Order of two Bloch levels at Γ in a rhombohedral lattice with space group R3̄c

A particle in the infinite continuum has H = −∇² + V, with

V = 2 C₁
C₁ = cos(3x − 2y − z) − cos(3x − y + z) − cos(2x − 3y − z) + cos(2x + y + z) + cos(x − 3y + z) − cos(x + 2y − z)

The coordinates are the phases bᵢ·r of the conventional cell's reciprocal basis, so ∇² = ∂x² + ∂x∂y + ∂y² + 0.1∂z², with energies in units of ħ²b₁²/2m. Reciprocal vectors G = (h, j, l) have integer entries with j + l − h divisible by 3, and |G|² = h² + hj + j² + 0.1l².

At Bloch vector k = (0, 0, 0), sector A is odd under (x, y, z) → (−x + y, y, z + π) and (y, −x + y, −z). Sector B is odd under (−x + y, y, z + π) and (−x, −x + y, −z + π). Bound their lowest levels, E_A and E_B, and Δ = E_B − E_A.

Bounds are rounded outwards (lower ones down, upper ones up), and each term in a sum's upper bound is rounded up. Percentages and bounds on Δ come from the printed numbers.

Term by term V ≥ −(2×6) = −12, and subdividing the cell proves V ≥ v = −8.79.

Sector A has symmetrized waves of kinetic energy 0.9, 1.1, 3, …, of which three are needed.

function | kinetic energy t | mean square
f₁ = sin 3z | 0.9 | 1/2
f₂ = sin(3x − 2y + 2z) + sin(3x − y − 2z) − sin(2x − 3y + 2z) − sin(2x + y − 2z) − sin(x − 3y − 2z) − sin(x + 2y + 2z) | 7.4 | 3
f₃ = sin(3x − 2y − 4z) + sin(3x − y + 4z) − sin(2x − 3y − 4z) − sin(2x + y + 4z) − sin(x − 3y + 4z) − sin(x + 2y − 4z) | 8.6 | 3

C₁f₁ = (1/2) f₂ − (1/2) f₃
Vf₁ = f₂ − f₃

So f₁ has energy θ = 0.9, and squared couplings (after normalization) w₂ = 1²×6 = 6 and w₃ = 1²×6 = 6. W = V − v is nonnegative with mean 8.79 in f₁, so Cauchy–Schwarz gives W ≥ |Wf₁⟩⟨Wf₁|/⟨f₁, Wf₁⟩ (Aronszajn). This rank-one term lifts the lowest level of −∇² + v from −7.89 to at least E, for any E between that and the next level, −7.69, at which Σ w/(t + v − E) ≤ 8.79²/(E + 7.89) − 8.79. At E = −7.7 the left side is 6/6.31 + 6/7.51 ≤ 0.951 + 0.799 = 1.750 and the right is at least 397.863, so E_A ≥ −7.7. V averages 0 in f₂, so f₁ + u f₂ has energy (0.9 + 12 u + 44.4 u²)/(1 + 6 u²), and u = −0.14 gives E_A ≤ 0.09.

Sector B starts at t = 0.9, 1.1, 3.5, …, of which three are needed.

function | t | mean square
g₁ = cos 3z | 0.9 | 1/2
g₂ = cos(3x − 2y + 2z) − cos(3x − y − 2z) − cos(2x − 3y + 2z) + cos(2x + y − 2z) + cos(x − 3y − 2z) − cos(x + 2y + 2z) | 7.4 | 3
g₃ = cos(3x − 2y − 4z) − cos(3x − y + 4z) − cos(2x − 3y − 4z) + cos(2x + y + 4z) + cos(x − 3y + 4z) − cos(x + 2y − 4z) | 8.6 | 3

C₁g₁ = (1/2) g₂ + (1/2) g₃
Vg₁ = g₂ + g₃

Here θ = 0.9, and w₂ = 1²×6 = 6 and w₃ = 1²×6 = 6. Now W has mean 8.79, and E = −7.7 lies between −7.89 and −7.69. The sum is 6/6.31 + 6/7.51 ≤ 0.951 + 0.799 = 1.750, against 8.79²/0.19 − 8.79 ≥ 397.863, so E_B ≥ −7.7. V averages 0 in g₂, so g₁ + u g₂ has energy (0.9 + 12 u + 44.4 u²)/(1 + 6 u²), and u = −0.14 gives E_B ≤ 0.09.

So far −7.79 ≤ Δ ≤ 7.79, which leaves the order open. Now let P project on a sector's n functions of least kinetic energy, listed above or not. Ritz's upper bound ignores the rest. Schur's lower bound keeps the couplings to them, but lowers V to −8.79 among them. Aronszajn's lowers W = V + 8.79 ≥ 0 to WP(PWP)⁻¹PW, and also bounds the second level, which Temple's inequality needs.

sector | n | Ritz (upper) | Schur | Aronszajn | Temple | (upper − best lower)/splitting | time
A | 1 | 0.90 | −7.70 | −7.70 | no bound | 1384% | 4 ms
A | 3 | −0.16 | −5.33 | −5.30 | no bound | 827% | 5 ms
A | 7 | −0.45 | −4.08 | −3.08 | no bound | 423% | 5 ms
A | 17 | −1.10 | −2.15 | −1.93 | −18.03 | 134% | 6 ms
A | 39 | −1.492 | −1.597 | −1.584 | −3.320 | 15% | 10 ms
A | 87 | −1.5581 | −1.5640 | −1.5637 | −1.7479 | 0.90% | 21 ms
A | 193 | −1.562761 | −1.562828 | −1.562826 | −1.566529 | 0.010% | 0.2 s
A | 336 | −1.56281858 | −1.56281940 | −1.56281940 | −1.56288693 | 0.00013% | 0.3 s
B | 1 | 0.90 | −7.70 | −7.70 | no bound | 1384% | 4 ms
B | 3 | 0.90 | −4.90 | −4.90 | no bound | 934% | 4 ms
B | 7 | 0.90 | −4.01 | −2.99 | no bound | 626% | 4 ms
B | 16 | −0.80 | −1.06 | −1.02 | −2.80 | 35% | 5 ms
B | 37 | −0.86 | −0.99 | −0.97 | −1.99 | 18% | 8 ms
B | 84 | −0.9401 | −0.9420 | −0.9420 | −0.9778 | 0.31% | 20 ms
B | 186 | −0.941570 | −0.941669 | −0.941667 | −0.944629 | 0.016% | 65 ms
B | 331 | −0.94165454 | −0.94165512 | −0.94165512 | −0.94168380 | 9.3×10⁻⁵% | 0.2 s

Hence 0.62116346 ≤ Δ ≤ 0.62116486, and A is lower.

First-order perturbation theory gives Δ = 0, missing the splitting. Second order gives 0.9 − 6/6.5 − 6/7.7 ≈ −0.802 for A, which is provably too high, by about 122% of |Δ|. For B it gives 0.9 − 6/6.5 − 6/7.7 ≈ −0.802, which is provably too high, by about 22% of |Δ|.

Against E_B ≈ −0.94, at n = 7 the Ritz value, 0.91, is 1.85 too high and the Schur bound, −4.01, is 3.07 too low. The omitted part of the state has mean kinetic energy 8.2 and mean potential −2.2 (uncertified), where the bound assumes −8.79. Giving every omitted function the least of their kinetic energies, 6.6, makes the Schur bound −4.86, which multiplies its error by 1.3. Using the floor −12 instead makes the Schur bound −6.33, which multiplies its error by 1.8.